Bound states of a network with three attractive vertices and two leads

The wires are AB, CD, DF, GH, HI of length 1; AC, BE, CF, DG, IJ, JK of length 2. Half-infinite leads start at A (two of them). A continuous ψ has the energy ∫ψ′² + Σαψ(vertex)², with α = −1 at B, E and G; α = 0 at C; α = 2 at A, D, F, H, I, J and K. Count the levels λ = −κ² below the continuum, and bound them.

Bounds on λ and κ are rounded outwards (lower ones down, upper ones up), and for the supersolution κ coth κℓ is rounded down and κ/sinh κℓ up. Percentages come from the printed bounds, and are rounded up.

For given vertex values, named after the vertices, the least energy is approached with ψ linear on the wires and nearly constant on the leads:

7A²/2 + B²/2 + 2C² + 9D²/2 − E²/2 + 7F²/2 + G²/2 + 4H² + 7I²/2 + 3J² + 5K²/2 − 2AB − AC − BE − 2CD − CF − 2DF − DG − 2GH − 2HI − IJ − JK
= −(1/2)(E + B)² + (B − A)² + (5/2)(A − C/5)² + (5/2)(K − J/5)² + (29/10)(J − 5I/29)² + (99/29)(I − 29H/99)² + (367/99)(H − 99G/367)² + (169/734)(G − 367D/169)² + (19/10)(C − 10D/19 − 5F/19)² + (9273/3211)(D − 1352F/3091)² + (8704/3091)F².

With one negative square, there is exactly one negative level.

Cutting every wire at its midpoint lowers all levels, and forcing ψ = 0 at a vertex's neighbours raises the lowest. Either way, each attractive vertex is left at the centre of a star, whose κ solves one equation.

vertex | cut star | pinned star
B, G | κ[tanh(κ/2) + tanh(κ)] = 1, κ ≤ 0.888 | unbound: Σ1/ℓ = 3/2 ≥ 1
E | κ[tanh(κ)] = 1, κ ≤ 1.2 | κ[coth(2κ)] = 1, κ ≥ 0.957

So −1.44 ≤ λ₁ ≤ −0.915.

For given vertex values, the least energy plus κ²∫ψ² is a quadratic form. Its matrix Q has the diagonal α + κ×(leads) + Σκ coth κℓ and the off-diagonals −κ/sinh κℓ. At κ = 1.03, (κ coth κℓ, κ/sinh κℓ) is (1.330, 0.843) for ℓ = 1; (1.064, 0.267) for ℓ = 2. Rounded down and applied to (1, 5, 1, 1, 21, 1, 1, 1, 1, 1, 1), Q gives

A: 6.454×1 − 0.843×5 − 0.267×1 = 1.972
B: 1.394×5 − 0.843×1 − 0.267×21 = 0.52
C: 3.458×1 − 0.267×(1 + 1) − 0.843×1 = 2.081
D: 5.724×1 − 0.843×(1 + 1) − 0.267×1 = 3.771
E: 0.064×21 − 0.267×5 = 0.009
F: 4.394×1 − 0.267×1 − 0.843×1 = 3.284
G: 1.394×1 − 0.267×1 − 0.843×1 = 0.284
H: 4.660×1 − 0.843×(1 + 1) = 2.974
I: 4.394×1 − 0.843×1 − 0.267×1 = 3.284
J: 4.128×1 − 0.267×(1 + 1) = 3.594
K: 3.064×1 − 0.267×1 = 2.797

Such a positive vector with no negative row (a supersolution) makes Q positive semidefinite, so λ₁ ≥ −1.0609. In general Q has one negative pivot for each level below −κ². Take the pivots from A to K.

At κ = 1.023 they are 6.43, 1.27, 3.43, 5.50, 0.00095, 4.21, 1.37, 4.13, 4.21, 4.10, 3.04, and at 1.022 the negative one is E's −0.00014, so −1.0466 ≤ λ₁ ≤ −1.0444.

Against that upper bound, κ² of the deepest cut star overstates the binding energy by at most 38%, and the supersolution, with κ set just above the numerical ground state's, overstates it by at most 1.6%.

With R the inverse of the zero-energy form's matrix, changing one α by −1/Rᵥᵥ makes that form singular, and a level passes through zero.

vertex | α | Rᵥᵥ | the count becomes
A | 2 | 0.4283 | 2 for α < about −0.335
B | −1 | 1.428 | 2 for α < about −1.70
C | 0 | 0.7087 | 2 for α < about −1.41
D | 2 | 169/408 | 2 for α < −70/169 ≈ −0.414
E | −1 | −0.5717 | 0 for α ≥ about 0.749
F | 2 | 0.3551 | 2 for α < about −0.816
G | −1 | 6.297 | 2 for α < about −1.16
H | 2 | 99/136 | 2 for α < 62/99 ≈ 0.626
I | 2 | 145/408 | 2 for α < −118/145 ≈ −0.814
J | 2 | 145/408 | 2 for α < −118/145 ≈ −0.814
K | 2 | 169/408 | 2 for α < −70/169 ≈ −0.414